H₄³⁺ as a chain of two pairs: a lower bound from the local energy, built term by term

An electron moves around these fixed nuclei, with positions (x, y, z) in bohr:
  1: charge 1 at (0, 0, −6.3)
  2: charge 1 at (0, 0, −2.7)
  3: charge 1 at (0, 0, 2.7)
  4: charge 1 at (0, 0, 6.3)
E is the ground-state energy. In atomic units, without the constant repulsion between the nuclei, H = −∇²/2 + V, where V is the sum over the nuclei of −(charge)/(distance from the nucleus). Write Δ for ∇².
A variational calculation with many Gaussians gives E ≈ −1.1007 (computed). The task is to prove a lower bound without a basis set.

Terms that are alike share a coefficient, and are written as sums:
  Σ is over all the nuclei
  Σ_A is over nuclei 1 and 4
  Σ_B is over nuclei 2 and 3
  Σ_K is over the pairs (1, 2) and (4, 3), 3.6 apart
  Σ_L is over the pair (2, 3), 5.4 apart
Inside a sum, a is the electron's distance from the first nucleus and b from the second. So |∇a| = 1 and Δa = 2/a, and c = ∇a·∇b is the cosine of the angle between the directions to the two nuclei. Also r² = x² + y² + z².

The local energy of φ = exp(−S) is
  W = Hφ/φ = V + ΔS/2 − |∇S|²/2.
For any state ψ, integration by parts gives ⟨ψ|H − W|ψ⟩ = ∫|∇ψ − ψ∇φ/φ|²/2 ≥ 0, so E ≥ inf W (Barta's inequality). Here S must be finite inside the region. It may have cusps, but no kink across a surface, which would add a delta function to W. W is concave in the coefficients of S, so optimizing them is a convex problem with one constraint for each configuration, and only a few constraints are active. Adding a multiple of f to S changes W at the rate Δf/2 − ∇S·∇f. It can raise the best bound by at most its coefficient times the sum of these rates, weighted by the active constraints' Lagrange multipliers. Limits are for ε → 0⁺. Where W diverges, the constraint is that its leading coefficient is not negative, and the rates are those of that coefficient. The rates use the printed coefficients. Multipliers and optimized values are only computed. The multipliers add up to 1, apart from those where W diverges, and negligible ones are left out. “Proved” means that W ≥ the bound was verified for all configurations by interval arithmetic on boxes, with 1/r as a coordinate far away, and with each pole bounded through its coefficient. Proved bounds are rounded down, and the gaps and their percentages come from the bounds and E as printed.

Start with S = α Σ_A(a) + β Σ_B(a), a product of orbitals on all the nuclei. W's poles at the nuclei must not be negative, so α ≥ 1 and β ≥ 1. But far away all the ∇a are parallel, so |∇S|² tends to at least 16, and the best bound is only −8. S needs each cusp only near its own nucleus.

Each new term comes from a scan of simple ones, with additive constants sized from the variational calculation. Every candidate in turn is added, with all the coefficients roughly optimized, and one is picked by how close its bound comes to the computed E, with a penalty for a long formula. The other candidates shown are sampled afterwards, favouring those that gain, but leaving out any that beat it or nearly tie. Pairs of the candidates shown are tried too, though some may be skipped. A pair is kept only if it looks clearly better than those tried that include the term picked and have no tiny coefficient. The search also tries dropping a term that it added earlier, or changing any additive constant in it. These tries are reported only when they are adopted.

Round 1. About 120 candidates are tried for a term γf, including these:
  f = Σ_K(a/(a + b)), Δf = Σ_K(2/(a(a + b)) − 2(2 + c)/(a + b)² − 2a/(b(a + b)²) + 4a(1 + c)/(a + b)³).
  f = Σ_A(a²/(5 + a)), Δf = Σ_A(6/(5 + a) − 6a/(5 + a)² + 2a²/(5 + a)³).
  f = ln(2 Σ_A(exp(−0.8a)) + Σ_B(exp(−0.8a))).
  f = ln(0.5 Σ_A(exp(−0.8a)) + Σ_B(exp(−0.8a))).
  f = Σ_K((a − b)²), Δf = Σ_K(12 − 4a/b − 4b/a − 4c).
  f = Σ_K(ab/(a + b)), Δf = Σ_K(2a/(b(a + b)) + 2b/(a(a + b)) + 2c/(a + b) − 2a(2 + c)/(a + b)² − 2b(2 + c)/(a + b)² + 4ab(1 + c)/(a + b)³).
  f = Σ_A(√(5 + a²)), Δf = Σ_A(3/√(5 + a²) − a²/((5 + a²)√(5 + a²))).
With all the coefficients optimized again:
  f | best γ | bound
  Σ_K(a/(a + b)) | no gain (meaning under about 1% of what is left to gain)
  Σ_A(a²/(5 + a)) | −3.7 | −1.668
  ln(2 Σ_A(exp(−0.8a)) + Σ_B(exp(−0.8a))) | −1.4 | −1.196
  ln(0.5 Σ_A(exp(−0.8a)) + Σ_B(exp(−0.8a))) | −1.4 | −1.123
  Σ_K((a − b)²) | −0.068 | −2.633
  Σ_K(ab/(a + b)) | 2.1 | −1.908
  Σ_A(√(5 + a²)) | −5.0 | −1.936
Keep ln(0.5 Σ_A(exp(−0.8a)) + Σ_B(exp(−0.8a))), so that S = α Σ_A(a) + β Σ_B(a) + γ ln(0.5 Σ_A(exp(−0.8a)) + Σ_B(exp(−0.8a))).
With γ = −1.35, β = −0.036 and α = 0.13, E ≥ −1.124 is proved, which leaves a gap of 0.023 to the computed E.
At the optimum, the active constraints are:
  (1) (1.32, 0, 4.78), 2.0 from nucleus 4: multiplier 1
  (2) (ε, 0, 2.7), on nucleus 3: εW → β − 0.768γ − 1 (to three digits), multiplier 0.26

Round 2. About 120 candidates are tried for a term δf, including these:
  f = Σ_L((a − b)⁴), Δf = Σ_L(8(a − b)³/a − 8(a − b)³/b + 24(1 − c)(a − b)²).
  f = Σ_B(ln(5 + a²)), Δf = Σ_B(6/(5 + a²) − 4a²/(5 + a²)²).
  f = √(5 + r²), Δf = 3/√(5 + r²) − r²/((5 + r²)√(5 + r²)).
  f = Σ_K(ln(5 + (a − b)²)), Δf = Σ_K(4(a − b)/(a(5 + (a − b)²)) − 4(a − b)/(b(5 + (a − b)²)) + 4(1 − c)/(5 + (a − b)²) + 8(a − b)²(c − 1)/(5 + (a − b)²)²).
  f = Σ_A(√(5 + a²)).
  f = Σ_K((a − b)³), Δf = Σ_K(−6a²/b + 30a + 6b²/a − 30b − 12ac + 12bc).
With all the coefficients optimized again:
  f | rates at (1), (2) | weighted sum | best δ | bound
  Σ_L((a − b)⁴) | 0.76, −630 | −160 | −0.000015 | −1.1216
  Σ_B(ln(5 + a²)) | −0.11, 0 | −0.11 | −0.064 | −1.1181
  √(5 + r²) | −0.12, 0 | −0.12 | −0.086 | −1.1175
  Σ_K(ln(5 + (a − b)²)) | 0.41, −0.40 | 0.31 | 0.063 | −1.1123
  Σ_A(√(5 + a²)) | 0.047, 0 | 0.047 | 0.17 | −1.1176
  Σ_K((a − b)³) | −3.4, −39 | −14 | −0.00046 | −1.1168
Keep Σ_K(ln(5 + (a − b)²)), so that S = α Σ_A(a) + β Σ_B(a) + γ ln(0.5 Σ_A(exp(−0.8a)) + Σ_B(exp(−0.8a))) + δ Σ_K(ln(5 + (a − b)²)).
With δ = 0.06, γ = −1.34, β = −0.004 and α = 0.09, E ≥ −1.1127 is proved, which leaves a gap of 0.012.
At the optimum, the active constraints are:
  (1) (1.08, 0, 2.85), 1.1 from nucleus 3: multiplier 0.89
  (2) (1, 0, 5.2), 1.5 from nucleus 4: multiplier 0.11
  (3) (ε, 0, 2.7), on nucleus 3: εW → β − 0.768γ − 0.401δ − 1 (to three digits), multiplier 0.13

Round 3. About 110 candidates are tried for a term ηf, including these:
  f = Σ_K(a/(a + b)).
  f = Σ_A(√(5 + a²)).
  f = Σ_L(ab/(5 + a + b)), Δf = Σ_L(2a/(b(5 + a + b)) + 2b/(a(5 + a + b)) + 2c/(5 + a + b) − 2a(2 + c)/(5 + a + b)² − 2b(2 + c)/(5 + a + b)² + 4ab(1 + c)/(5 + a + b)³).
  f = Σ_A(a²/(5 + a)).
  f = Σ_K(ln(2 + (a − b)²)), Δf = Σ_K(4(a − b)/(a(2 + (a − b)²)) − 4(a − b)/(b(2 + (a − b)²)) + 4(1 − c)/(2 + (a − b)²) + 8(a − b)²(c − 1)/(2 + (a − b)²)²).
  f = ln(Σ(1/(1 + a²))), for which, with m for the sum, ∇m = Σ((−2a/(1 + a²)²)∇a), Δm = Σ(8a²/(1 + a²)³ − 6/(1 + a²)²) and Δf = Δm/m − |∇m|²/m².
With all the coefficients optimized again:
  f | rates at (1), (2), (3) | weighted sum | best η | bound
  Σ_K(a/(a + b)) | 0.049, 0.025, −0.28 | 0.010 | 0.019 | −1.1122
  Σ_A(√(5 + a²)) | −0.0054, 0.27, 0 | 0.025 | 0.066 | −1.1109
  Σ_L(ab/(5 + a + b)) | −0.071, 0.040, 0.52 | 0.0088 | 0.019 | −1.1122
  Σ_A(a²/(5 + a)) | 0.0067, 0.20, 0 | 0.028 | 0.096 | −1.1101
  Σ_K(ln(2 + (a − b)²)) | −0.022, 0.0012, −0.48 | −0.082 | −0.012 | −1.1114
  ln(Σ(1/(1 + a²))) | 0.20, 0.10, 0 | 0.19 | 0.0082 | −1.1117
Keep Σ_A(a²/(5 + a)), so that S = α Σ_A(a) + β Σ_B(a) + γ ln(0.5 Σ_A(exp(−0.8a)) + Σ_B(exp(−0.8a))) + δ Σ_K(ln(5 + (a − b)²)) + η Σ_A(a²/(5 + a)).
With η = 0.09, δ = 0.06, γ = −1.366, β = −0.0246 and α = 0.045, E ≥ −1.1105 is proved, which leaves a gap of 0.0098.
At the optimum, the active constraints are:
  (1) (1.34, 0, 3.1), 1.4 from nucleus 3: multiplier 0.8
  (2) (0, 0, 1.4), 1.3 from nucleus 3: multiplier 0.15
  (3) (0.8, 0, 5.1), 1.4 from nucleus 4: multiplier 0.05
  (4) (ε, 0, 2.7), on nucleus 3: εW → β − 0.768γ − 0.401δ − 1 (to three digits), multiplier 0.25
  (5) (ε, 0, 6.3), on nucleus 4: εW → α − 0.718γ − 0.401δ − 1 (to three digits), multiplier 0.039

Round 4. About 110 candidates are tried for a term ζf, including these:
  f = Σ_L(ab/(0.5 + a + b)), Δf = Σ_L(2a/(b(0.5 + a + b)) + 2b/(a(0.5 + a + b)) + 2c/(0.5 + a + b) − 2a(2 + c)/(0.5 + a + b)² − 2b(2 + c)/(0.5 + a + b)² + 4ab(1 + c)/(0.5 + a + b)³).
  f = √(0.5 + r²), Δf = 3/√(0.5 + r²) − r²/((0.5 + r²)√(0.5 + r²)).
  f = Σ_L(ln(a² + b²)), Δf = Σ_L(12/(a² + b²) − 4a²/(a² + b²)² − 4b²/(a² + b²)² − 8abc/(a² + b²)²).
  f = Σ_A(ln(1 + a)), Δf = Σ_A(2/(a(1 + a)) − 1/(1 + a)²).
  f = ln(Σ(1/(3 + a²))), for which, with m for the sum, ∇m = Σ((−2a/(3 + a²)²)∇a), Δm = Σ(8a²/(3 + a²)³ − 6/(3 + a²)²) and Δf = Δm/m − |∇m|²/m².
One more from the sample is left out, because its weighted sum of rates is unreliable.
With all the coefficients optimized again:
  f | rates at (1), (2), (3), (4), (5) | weighted sum | best ζ | bound
  Σ_L(ab/(0.5 + a + b)) | −0.25, −0.15, 0.089, 0.92, 0 | 0.012 | no gain
  √(0.5 + r²) | −0.251, 1.48, 0.0800, 0, 0 | 0.025 | no gain
  Σ_L(ln(a² + b²)) | −0.107, 0.543, 0.00720, 0, 0 | −0.0038 | no gain
  Σ_A(ln(1 + a)) | −0.033, −0.019, 0.091, 0, 1.0 | 0.014 | 0.066 | −1.1098
  ln(Σ(1/(3 + a²))) | 0.14, 0.020, −0.081, 0, 0 | 0.11 | 0.033 | −1.1076
Keep ln(Σ(1/(3 + a²))), so that S = α Σ_A(a) + β Σ_B(a) + γ ln(0.5 Σ_A(exp(−0.8a)) + Σ_B(exp(−0.8a))) + δ Σ_K(ln(5 + (a − b)²)) + η Σ_A(a²/(5 + a)) + ζ ln(Σ(1/(3 + a²))).
With ζ = 0.03, η = 0.17, δ = 0.05, γ = −1.39, β = −0.045 and α = 0.022, E ≥ −1.108 is proved, which leaves a gap of 0.0073.

So far, S = 0.022 Σ_A(a) − 0.045 Σ_B(a) − 1.39 ln(0.5 Σ_A(exp(−0.8a)) + Σ_B(exp(−0.8a))) + 0.05 Σ_K(ln(5 + (a − b)²)) + 0.17 Σ_A(a²/(5 + a)) + 0.03 ln(Σ(1/(3 + a²)))
gives E ≥ −1.108. The gap is 0.66% of the binding energy, −E.

The search went further. Those steps are left out, as each gained little or was not proved, but they did lead to a better bound. The best one proved is E ≥ −1.1071, which leaves a gap of 0.0064, and comes from
  S = 0.026 Σ_A(a) − 0.0446 Σ_B(a) − 1.385 ln(0.5 Σ_A(exp(−0.8a)) + Σ_B(exp(−0.8a))) + 0.043 Σ_K(ln(5 + (a − b)²)) + 0.17 Σ_A(a²/(5 + a)) + 0.044 ln(Σ(1/(3 + a²))) − 0.05z²/(2 + r²).